A wire network of eight cells at flux 1/10 per square

· · · 1 · ·
· · 2 2 3 ·
· 4 2 2 2 5
6 7 8 8 · ·

Equal digits mark the unit squares of one cell, and thin wires follow the cells' outlines. With f = 1/10 flux quanta per square, bound the lowest eigenvalue λ of (−i d/ds − a)², where a is the vector potential along a wire and junctions are Kirchhoff. In a superconductor, λ sets the Little–Parks shift of Tc.

Bounds are rounded outwards (lower ones down, upper ones up). Percentages come from the printed bounds.

From the picture's lower left corner, the junctions are at A(3, 3), B(4, 3), C(2, 2), D(5, 2), E(1, 1), F(2, 1), G(4, 1), H(5, 1), I(1, 0), J(2, 0). A ring of length P whose flux is δ from an integer costs at least (2πδ/P)². Share out each wire's kinetic energy among rings:

cells enclosed | wires | P | flux | level | share | share×level ≥
1 | AB AB′ | 4 | 1/10 | π²/400 | 2/3 | 0.0164
3 | BD BD′ | 4 | 1/10 | π²/400 | 2/3 | 0.0164
4 | CE CF EF | 4 | 1/10 | π²/400 | 1/6 | 0.0041
5 | DH DH′ | 4 | 1/10 | π²/400 | 2/3 | 0.0164
6 | EI EI′ | 4 | 1/10 | π²/400 | 1/3 | 0.0082
8 | FG FJ GJ | 6 | 1/5 | π²/225 | 1/6 | 0.0073
1, 2 | AB′ AC BD′ CF DH FG GH | 12 | 3/5 | π²/225 | 1/6 | 0.0073
2, 3 | AB AC BD CF DH FG GH | 10 | 3/5 | 4π²/625 | 1/6 | 0.0105
2, 5 | AB AC BD′ CF DH′ FG GH | 12 | 3/5 | π²/225 | 1/6 | 0.0073
6, 7 | EF EI′ FJ IJ | 6 | 1/5 | π²/225 | 1/2 | 0.0219
4, 7, 8 | CE CF EI FG GJ IJ | 10 | 2/5 | 4π²/625 | 1/3 | 0.0210
1, 2, 3, 4, 5, 6, 7, 8 | AB′ AC BD CE DH′ EI′ GH GJ IJ | 20 | 13/10 | 9π²/10000 | 1/6 | 0.0014

No wire's shares may exceed 1 in all, and each wire collects share×level from every ring through it. The phase θ is for later.

wire | cells beside it | ℓ | θ = 2πf∫x dy | share used | cost per probability
AB | 1, 2 | 1 | 0 | 1 | 0.0164 + 0.0105 + 0.0073 = 0.0342
AB′ | 1 | 3 | −π/5 | 1 | 0.0164 + 0.0073 + 0.0014 = 0.0251
AC | 2 | 2 | −2π/5 | 2/3 | 0.0073 + 0.0105 + 0.0073 + 0.0014 = 0.0265
BD | 3 | 2 | −π | 1 | 0.0164 + 0.0105 + 0.0014 = 0.0283
BD′ | 2, 3 | 2 | −4π/5 | 1 | 0.0164 + 0.0073 + 0.0073 = 0.0310
CE | 4 | 2 | −π/5 | 2/3 | 0.0041 + 0.0210 + 0.0014 = 0.0265
CF | 2, 4 | 1 | −2π/5 | 1 | 0.0041 + 0.0073 + 0.0105 + 0.0073 + 0.0210 = 0.0502
DH | 2, 5 | 1 | −π | 1 | 0.0164 + 0.0073 + 0.0105 = 0.0342
DH′ | 5 | 3 | −6π/5 | 1 | 0.0164 + 0.0073 + 0.0014 = 0.0251
EF | 4, 7 | 1 | 0 | 2/3 | 0.0041 + 0.0219 = 0.0260
EI | 6, 7 | 1 | −π/5 | 2/3 | 0.0082 + 0.0210 = 0.0292
EI′ | 6 | 3 | 0 | 1 | 0.0082 + 0.0219 + 0.0014 = 0.0315
FG | 2, 8 | 2 | 0 | 1 | 0.0073 + 0.0073 + 0.0105 + 0.0073 + 0.0210 = 0.0534
FJ | 7, 8 | 1 | −2π/5 | 2/3 | 0.0073 + 0.0219 = 0.0292
GH | 2 | 1 | 0 | 2/3 | 0.0073 + 0.0105 + 0.0073 + 0.0014 = 0.0265
GJ | 8 | 3 | −4π/5 | 2/3 | 0.0073 + 0.0210 + 0.0014 = 0.0297
IJ | 7 | 1 | 0 | 1 | 0.0219 + 0.0210 + 0.0014 = 0.0443

The cheapest wire bounds the whole, so λ ≥ 0.0251, set by AB′ and DH′. From above, London's trial state has constant modulus. If its phase winds (0, 1, 0, 0, 0, 0, 0, 0) times around the cells, its loop currents 2πj obey Kirchhoff's equations, with lengths as resistances and winding − flux as the source:

4j₁ − j₂ = −1/10
−j₁ + 10j₂ − 2j₃ − j₄ − j₅ − 2j₈ = 1 − 1/2
−2j₂ + 4j₃ = −1/10
−j₂ + 4j₄ − j₇ = −1/10
−j₂ + 4j₅ = −1/10
4j₆ − j₇ = −1/10
−j₄ − j₆ + 4j₇ − j₈ = −1/10
−2j₂ − j₇ + 6j₈ = −1/5

Thus j ≈ (−0.01577, 0.03693, −0.00654, −0.02790, −0.01577, −0.03713, −0.04854, −0.02911), and Σj×(right side) ≈ 0.03945. Times 4π², over the total length 30, this gives λ ≤ 0.05192. The windings (0, 0, 0, 0, 0, 0, 0, 0) give the next-lowest value, 0.1307.

Solving on each wire gives an exact count. The levels below k² number Σ⌊kℓ/π⌋ plus the negative pivots of the Hermitian matrix with diagonal Σ cot kℓ and off-diagonals −Σexp(iθ)/sin kℓ.

Here every kℓ is below π, so only the pivots count.

k | pivots, A to J | count
0.2216 | 7.82, 5.42, 7.38, 6.01, 11.5, 9.52, 7.25, 1.53, 5.91, 0.0063 | 0
0.2217 | 7.82, 5.42, 7.37, 6.01, 11.5, 9.51, 7.25, 1.53, 5.91, −0.0017 | 1

The count gives 0.049106 ≤ λ ≤ 0.049151. The rings reach 51% of that upper bound, and London's exceeds it by 5.6%.

The three methods at this and other fields:

flux f | rings' bound, best shares | λ | London's bound | windings
1/20 | 0.0188 | 0.0321 to 0.0322 | 0.0327 | (0, 0, 0, 0, 0, 0, 0, 0)
1/10 | 0.0261 | 0.049106 to 0.049151 | 0.0520 | (0, 1, 0, 0, 0, 0, 0, 0)
1/5 | 0.0431 | 0.123 to 0.124 | 0.162 | (0, 1, 0, 0, 0, 0, 0, 1)
3/10 | 0.0717 | 0.208 to 0.209 | 0.248 | (0, 2, 0, 0, 0, 0, 0, 1)
2/5 | 0.0476 | 0.233 to 0.234 | 0.369 | (0, 2, 0, 0, 0, 0, 1, 1)
1/2 | 0.0820 | 0.216 to 0.217 | 0.438 | (0, 3, 0, 0, 0, 0, 1, 1)